21 free fermions in a polyomino of 16 squares

· A B C D ·
· E F G H ·
I J K L M N
· O · · P ·

A to P are unit squares. Spinless fermions fill the lowest 21 levels λₙ of the continuum −∇² in their union, which has hard walls. Bound each level and the total energy. How sharp is Yang's inequality?

Bounds are rounded outwards (lower ones down, upper ones up). Gaps and percentages come from the printed bounds.

With area 16, the Li–Yau bound on the sum is 2π×21²/16 ≥ 173.1. Cutting the region into rectangles, and freeing each side that isn't entirely wall, lowers every level. A rectangle's levels are π² times the sum of (half-waves/length)² along x and y:

piece | size | hard on | levels/π²
ABCDEFGHJKLM | 4×3 | top | 0 + (1/6)² = 1/36; (1/4)² + (1/6)² = 13/144; 0 + (1/2)² = 1/4; (1/2)² + (1/6)² = 5/18; (1/4)² + (1/2)² = 5/16; (1/2)² + (1/2)² = 1/2; (3/4)² + (1/6)² = 85/144; 0 + (5/6)² = 25/36; (1/4)² + (5/6)² = 109/144; (3/4)² + (1/2)² = 13/16; (1/2)² + (5/6)² = 17/18; 1 + (1/6)² = 37/36; 1 + (1/2)² = 5/4; (3/4)² + (5/6)² = 181/144; 0 + (7/6)² = 49/36; (1/4)² + (7/6)² = 205/144; (5/4)² + (1/6)² = 229/144; too high: (1/2)² + (7/6)² = 29/18
I | 1×1 | left, bottom, top | (1/2)² + 1 = 5/4; too high: (3/2)² + 1 = 13/4
N | 1×1 | right, bottom, top | (1/2)² + 1 = 5/4; too high: (3/2)² + 1 = 13/4
O, P | 1×1 | left, right, bottom | 1 + (1/2)² = 5/4; too high: 1 + (3/2)² = 13/4

Hard partitions raise every level:

piece | size | levels/π²
ABCDEFGHJKLM | 4×3 | (1/4)² + (1/3)² = 25/144; (1/2)² + (1/3)² = 13/36; (1/4)² + (2/3)² = 73/144; (3/4)² + (1/3)² = 97/144; (1/2)² + (2/3)² = 25/36; (3/4)² + (2/3)² = 145/144; (1/4)² + 1 = 17/16; 1 + (1/3)² = 10/9; (1/2)² + 1 = 5/4; 1 + (2/3)² = 13/9; (3/4)² + 1 = 25/16; (5/4)² + (1/3)² = 241/144; (1/4)² + (4/3)² = 265/144; 1 + 1 = 2; (5/4)² + (2/3)² = 289/144; (1/2)² + (4/3)² = 73/36; (3/4)² + (4/3)² = 337/144; too high: (3/2)² + (1/3)² = 85/36
I, N, O, P | 1×1 | 1 + 1 = 2; too high: 1 + 2² = 5

Crouzeix–Raviart levels μₙ on triangles of diameter at most h give 1/λₙ ≤ 1/μₙ + (0.1893h)² (Liu). This proves λ₂₃ ≥ 23.5, which lets the Lehmann–Goerisch method turn 22 piecewise polynomial Ritz functions into lower bounds. Level by level, there are four lower bounds and two upper ones:

n | ≥ cut | ≥ enclosing 6×4 box | ≥ Liu | ≥ Lehmann | ≤ Ritz | ≤ partitioned
1 | 0.27 | 0.89 | 1.66 | 1.6674 | 1.6675 | 1.72
2 | 0.89 | 1.71 | 3.34 | 3.3670 | 3.3671 | 3.57
3 | 2.46 | 2.74 | 4.71 | 4.7530 | 4.7531 | 5.01
4 | 2.74 | 3.08 | 6.00 | 6.0766 | 6.0767 | 6.65
5 | 3.08 | 3.56 | 6.09 | 6.1588 | 6.1590 | 6.86
6 | 4.93 | 4.93 | 8.19 | 8.3084 | 8.3085 | 9.94
7 | 5.82 | 5.00 | 9.13 | 9.2598 | 9.2600 | 10.49
8 | 6.85 | 5.82 | 10.23 | 10.3260 | 10.3261 | 10.97
9 | 7.47 | 6.64 | 11.09 | 11.2261 | 11.2263 | 12.34
10 | 8.01 | 6.85 | 12.05 | 12.2223 | 12.2224 | 14.26
11 | 9.32 | 7.47 | 12.69 | 12.8792 | 12.8793 | 15.43
12 | 10.14 | 8.01 | 14.00 | 14.2735 | 14.2737 | 16.52
13 | 12.33 | 9.32 | 14.46 | 14.7101 | 14.7103 | 18.17
14 | 12.33 | 9.93 | 15.35 | 15.5952 | 15.5954 | 19.74
15 | 12.33 | 10.14 | 15.94 | 16.1836 | 16.1839 | 19.74
16 | 12.33 | 10.48 | 16.66 | 16.9036 | 16.9041 | 19.74
17 | 12.33 | 10.96 | 17.97 | 18.2236 | 18.2247 | 19.74
18 | 12.40 | 12.33 | 19.34 | 19.7051 | 19.7060 | 19.74
19 | 13.43 | 12.33 | 19.35 | 19.7391 | 19.7393 | 19.81
20 | 14.05 | 12.40 | 19.49 | 19.8398 | 19.8410 | 20.02
21 | 15.69 | 14.05 | 21.65 | 22.1298 | 22.1343 | 23.10

Below, bracketing sums the cut and partitioned columns, and the finer Liu row and the last row sum theirs. The other rows are separate runs. Rows with a polynomial degree use Lehmann–Goerisch and Ritz, on meshes that are plain or graded towards the re-entrant corners. Liu's totals are compared with the last upper bound.

method | size | total ≥ | total ≤ | gap/upper | time
bracketing | 5 and 5 pieces | 179 | 294 | 39% | –
Liu, h = 0.50 | 362 edges | 213.7 | – | 19% | 60 ms
Liu, h = 0.13 | 6056 edges | 259.3 | – | 1.6% | 0.7 s
degree 2 | 107 functions | no bound, as Ritz value 22 is 26.64 | 286.4 | – | 6 ms
degree 3 | 256 functions | 251 | 266 | 5.6% | 20 ms
degree 3, graded | 868 functions | 257.7 | 264.3 | 2.5% | 70 ms
degree 5, graded | 4226 functions | 263.548 | 263.559 | 0.0042% | 0.3 s

In the plane, Yang's second inequality limits each level to three times the mean of those before it. For n = 2 to 21, the Ritz values make that at most 5.01, 7.56, 9.79, 11.9, 13.3, 15.2, 17.0, 18.8, 20.4, 22.1, 23.6, 25.2, 26.6, 28.1, 29.5, 30.8, 32.2, 33.7, 35.0, 36.3. It comes closest at n = 2, where Lehmann's bound is 67% of the limit.